Cluster expansion of a lattice gas on the AlB₂-type lattice: how to share the energy among clusters

The infinite AlB₂-type lattice consists of the integer points (x, y, z) with z even and x − y divisible by 3 (type A), or z odd and x − y not divisible by 3 (type B), with metric R² = 2x² + 2xy + 2y² + z². Each site has an occupation n = 0 or 1, and H = Σ V nᵢnⱼ + Σ W nᵢnⱼnₖ − Σ μ nᵢ, counting each pair once, with couplings labelled by symmetry class. W₁ acts on every image of the triangle (0,0,0), (1,0,1), (0,1,1) (4 per site). W₂ acts on every image of the triangle (0,0,0), (1,0,1), (0,0,2) (2 per site).

class | R² | example | pairs per site
1 | 2 | (1,0,1) to (0,1,1), B–B | 1
2 | 3 | (0,0,0) to (1,0,1), A–B | 4

Bound the ground-state energy per site, E₀, for (V₁, V₂, W₁, W₂, μ) = (4, 2, −1, −1, 8), (6, 3, 1, −1, 21) and (3, 2, 1, −1, 19).

With spatial averages θ = ⟨n⟩, P = ⟨nᵢnⱼ⟩ and T = ⟨nᵢnⱼnₖ⟩, the energy per site is E = V₁P₁ + 4V₂P₂ + 4W₁T₁ + 2W₂T₂ − (1/3)μθ_A − (2/3)μθ_B. If a cluster's energy ε averages to E over its symmetry images, then E₀ ≥ min ε. Equal shares divide each coefficient by the number of such terms in the cluster. Optimized shares, from a linear program, move weight between terms that are congruent under the lattice's symmetries. Consistent marginals also allow differences of congruent products that are not in H, which average to zero too. Every bound is checked exactly on all states. The clusters need not be nested, and a site's letter also stands for its value.

sites | cluster | terms in θ_A, θ_B, P₁, P₂, T₁, T₂ | states up to symmetry
8 | a (0,0,0), b (0,−1,1), c (1,−1,1), d (−1,0,1), e (1,0,1), f (−1,1,1), g (0,1,1), k (0,0,2) | 2, 6, 6, 12, 12, 6 | 39
10 | a (2,−1,0), b (0,0,0), c (1,1,0), d (1,−1,1), e (1,0,1), f (2,0,1), g (0,1,1), k (2,−1,2), l (0,0,2), m (1,1,2) | 6, 4, 3, 18, 12, 9 | 148
12 | a (1,0,−1), b (2,−1,0), c (0,0,0), d (1,1,0), e (1,−1,1), f (1,0,1), g (2,0,1), k (0,1,1), l (2,−1,2), m (0,0,2), o (1,1,2), p (1,0,3) | 6, 6, 3, 24, 12, 9 | 536

The 8-site cluster can be checked by hand. The table below lists its states up to symmetry, with their sums of the terms in θ_A, θ_B, P₁, P₂, T₁, T₂, and their energies.
For (4, 2, −1, −1, 8), equal shares for (θ_A, θ_B, P₁, P₂, T₁, T₂) are (−4/3, −8/9, 2/3, 2/3, −1/3, −1/3), which gives ε₁ ≥ −8/3.
For (6, 3, 1, −1, 21), equal shares are (−7/2, −7/3, 1, 1, 1/3, −1/3), which gives ε₂ ≥ −9.
For (3, 2, 1, −1, 19), equal shares are (−19/6, −19/9, 1/2, 2/3, 1/3, −1/3), which gives ε₃ ≥ −29/3.

abcdefgk | sums of its terms | 9ε₁ | 6ε₂ | 18ε₃
00000000 | 0, 0, 0, 0, 0, 0 | 0 | 0 | 0
00000001 | 1, 0, 0, 0, 0, 0 | −12 | −21 | −57
00000010 | 0, 1, 0, 0, 0, 0 | −8 | −14 | −38
00000011 | 1, 1, 0, 1, 0, 0 | −14 | −29 | −83
00000110 | 0, 2, 1, 0, 0, 0 | −10 | −22 | −67
00000111 | 1, 2, 1, 2, 1, 0 | −13 | −29 | −94
00001100 | 0, 2, 0, 0, 0, 0 | −16 | −28 | −76
00001101 | 1, 2, 0, 2, 0, 0 | −16 | −37 | −109
00001110 | 0, 3, 2, 0, 0, 0 | −12 | −30 | −96
00001111 | 1, 3, 2, 3, 2, 0 | −12 | −29 | −105
00011000 | 0, 2, 0, 0, 0, 0 | −16 | −28 | −76
00011001 | 1, 2, 0, 2, 0, 0 | −16 | −37 | −109
00011010 | 0, 3, 1, 0, 0, 0 | −18 | −36 | −105
00011011 | 1, 3, 1, 3, 1, 0 | −15 | −37 | −120
00011110 | 0, 4, 3, 0, 0, 0 | −14 | −38 | −125
00011111 | 1, 4, 3, 4, 3, 0 | −11 | −29 | −116
00110010 | 0, 3, 0, 0, 0, 0 | −24 | −42 | −114
00110011 | 1, 3, 0, 3, 0, 0 | −18 | −45 | −135
00110110 | 0, 4, 2, 0, 0, 0 | −20 | −44 | −134
00110111 | 1, 4, 2, 4, 2, 0 | −14 | −37 | −131
00111100 | 0, 4, 2, 0, 0, 0 | −20 | −44 | −134
00111101 | 1, 4, 2, 4, 2, 0 | −14 | −37 | −131
00111110 | 0, 5, 4, 0, 0, 0 | −16 | −46 | −154
00111111 | 1, 5, 4, 5, 4, 0 | −10 | −29 | −127
01111110 | 0, 6, 6, 0, 0, 0 | −12 | −48 | −174
01111111 | 1, 6, 6, 6, 6, 0 | −6 | −21 | −123
10000001 | 2, 0, 0, 0, 0, 0 | −24 | −42 | −114
10000011 | 2, 1, 0, 2, 0, 1 | −23 | −46 | −134
10000111 | 2, 2, 1, 4, 2, 2 | −22 | −40 | −133
10001101 | 2, 2, 0, 4, 0, 2 | −22 | −50 | −154
10001111 | 2, 3, 2, 6, 4, 3 | −21 | −34 | −132
10011001 | 2, 2, 0, 4, 0, 2 | −22 | −50 | −154
10011011 | 2, 3, 1, 6, 2, 3 | −21 | −44 | −153
10011111 | 2, 4, 3, 8, 6, 4 | −20 | −28 | −131
10110011 | 2, 3, 0, 6, 0, 3 | −21 | −54 | −174
10110111 | 2, 4, 2, 8, 4, 4 | −20 | −38 | −152
10111101 | 2, 4, 2, 8, 4, 4 | −20 | −38 | −152
10111111 | 2, 5, 4, 10, 8, 5 | −19 | −22 | −130
11111111 | 2, 6, 6, 12, 12, 6 | −18 | −6 | −108

For (4, 2, −1, −1, 8), take particles only where x − y ≡ 1 mod 3 (3-site cell, space group P-6m2). Its moments (θ_A, θ_B, P₁, P₂, T₁, T₂) are (0, 1/2, 0, 0, 0, 0), so E₀ ≤ −8/3. The table gives a lowest state of each cluster under equal shares, and its lower bounds. Gaps, in brackets, are relative to the ordering energy (a uniformly random configuration’s energy minus this one’s), −7/4 + 8/3 = 11/12. Consistent marginals gain nothing over optimized shares on these clusters. An entry “same” repeats the bound to its left.

sites | lowest state | equal | optimized
8 | 00110010 | −8/3 | same
10 | 0001011000 | −4 (145%) | −8/3
12 | 100010110001 | −40/9 (194%) | −8/3

So E₀ = −8/3. On 10 sites equal shares pick 0001011000, which, averaged over the cluster's symmetries, gives ⟨e⟩ = 0 but ⟨d⟩ = 1, although these are congruent.

For (6, 3, 1, −1, 21), take vacancies only where x − y ≡ 1 mod 3 (3-site cell, space group P-6m2). Its moments are (1, 1/2, 0, 1/2, 0, 1/2), so E₀ ≤ −9. Gaps, in brackets, are relative to the ordering energy, −23/4 + 9 = 13/4. Consistent marginals gain nothing over optimized shares on these clusters.

sites | lowest state | equal | optimized
8 | 10110011 | −9 | same
10 | 1111011111 | −65/6 (56%) | −9
12 | 100010110001 | −35/3 (82%) | −9

So E₀ = −9.

For (3, 2, 1, −1, 19), take the structure found for (6, 3, 1, −1, 21). Its moments are (1, 1/2, 0, 1/2, 0, 1/2), so E₀ ≤ −29/3. Gaps, in brackets, are relative to the ordering energy, −13/2 + 29/3 = 19/6. Consistent marginals gain nothing over optimized shares on these clusters.

sites | lowest state | equal | optimized
8 | 01111110 | −29/3 | same
10 | 1111011111 | −71/6 (68%) | −29/3
12 | 111110111111 | −110/9 (81%) | −29/3

So E₀ = −29/3. On 10 sites equal shares pick 1111011111, which gives ⟨ae⟩ = 0 but ⟨ad⟩ = 1.

The linear programs for the two largest clusters took 0.06 s on 10 sites and 0.2 s on 12 sites.